Quantum Max Cut on a trivalent cage of 2 triangles and 6 pentagons

On 12 qubits, hᵢⱼ = (1 − SWAPᵢⱼ)/2 projects on a singlet. Bound the top eigenvalue λ of Σ hᵢⱼ over the 18 edges 1–2, 1–3, 1–6, 2–3, 2–8, 3–4, 4–5, 4–9, 5–6, 5–11, 6–7, 7–8, 7–12, 8–9, 9–10, 10–11, 10–12, 11–12.

Bounds are rounded outwards (lower ones down, upper ones up). Percentages come from the printed bounds, and the share of λ that the matching achieves is rounded down.

Any state's score bounds λ from below. A maximum cut, {1,4,6,8,11,12} | {2,3,5,7,9,10}, misses 1–6, 2–3, 9–10, 11–12, and scores 14/2 as a product state. Singlets on the matching 1–6, 2–8, 3–4, 5–11, 7–12, 9–10 leave 1/4 on the other edges, and score 6 + 12/4 = 9.

From above, a star of d edges has Σh ≤ (d+1)/2, so the positive parts of 2⟨h⟩ − 1 form a fractional matching. Its dual, yᵢ + yⱼ ≥ 1 with y = 1/2 on every vertex, gives λ ≤ (18 + 6)/2 = 12.

Squares of Hermitian operators are nonnegative, and expand by h² = h and {hᵢⱼ, hᵢₖ} = (hᵢⱼ + hᵢₖ − hⱼₖ)/2. Images are under the 12 symmetries generated by (1 2)(5 9)(6 8)(10 11), (2 3)(4 8)(5 7)(11 12) and (1 10)(2 11)(3 12)(4 7)(5 8)(6 9).
  (9 − 4(h₁,₂ + h₁,₃) − 6h₁,₆)² = 81 − 36(h₁,₂ + h₁,₃) − 48h₁,₆ − 8h₂,₃ − 12(h₂,₆ + h₃,₆), weight 1, 6 images
  (10 − 7h₁,₆ − 4(h₅,₆ + h₆,₇))² = 100 − 63h₁,₆ − 42(h₅,₆ + h₆,₇) − 14(h₁,₅ + h₁,₇) − 8h₅,₇, weight 3, 6 images
  (3 − 2(h₁,₂ + h₁,₃ + h₂,₃))² = 9 − 6(h₁,₂ + h₁,₃ + h₂,₃), weight 29, 2 images
The weighted sum is ≥ 0, with constant 6×81 + 6×3×100 + 2×29×9 = 2808. Dropping non-edges, each coefficient of −h should reach 252:
  1–2, 1–3, 2–3, 10–11, 10–12, 11–12: 2×36 + 8 + 29×6 = 254
  1–6, 2–8, 3–4, 5–11, 7–12, 9–10: 48 + 3×63 = 237, short by 15 each
  4–5, 4–9, 5–6, 6–7, 7–8, 8–9: 2×3×42 = 252
Since h ≤ 1, λ ≤ (2808 + 90)/252 = 11.5.

Diagonalization certifies 10.1536 ≤ λ ≤ 10.1537. Measured from the lower end, the stars are 18% off and these squares 13%. At level k of a hierarchy, a semidefinite program finds the best sum of squares of degree-k polynomials in Paulis or swaps:
  Pauli level 1 (10 moments): λ ≤ 13.6239, 34% off
  swap level 1 (160 moments): λ ≤ 10.7102, 5.5% off
  Pauli level 2 (160 moments, 0.2 s): λ ≤ 10.3009, 1.5% off
  swap level 1 plus products of two edges (613 moments, 0.9 s): λ ≤ 10.1567, 0.031% off

Uncertified ⟨h⟩ at swap level 1 (in brackets, the top eigenstate), for one edge of each symmetry class: 0.49 (0.45) on 1–2, 0.74 (0.76) on 1–6, 0.55 (0.49) on 4–5.

Total spin 6 scores 0. For each lower total spin S, the top eigenvalue, and its bound from swap level 1 with ⟨hS²⟩ = S(S+1)⟨h⟩ imposed:
  S = 5, irrep [11,1], dimension 12 − 1 = 11: x/2 ≈ 2.618, where x² − 6x + 4 = 0; bound 2.836
  S = 4, irrep [10,2], dimension 66 − 12 = 54: 5.012; bound 5.524
  S = 3, irrep [9,3], dimension 220 − 66 = 154: 7.041; bound 7.711
  S = 2, irrep [8,4], dimension 495 − 220 = 275: 8.599; bound 9.255
  S = 1, irrep [7,5], dimension 792 − 495 = 297: 9.554; bound 10.275
  S = 0, irrep [6,6], dimension 924 − 792 = 132: 10.154; bound 10.707
Only S = 0 and 1 have bounds reaching λ.

By the printed squares alone, the matching achieves 9/11.5 ≥ 78.2% of λ.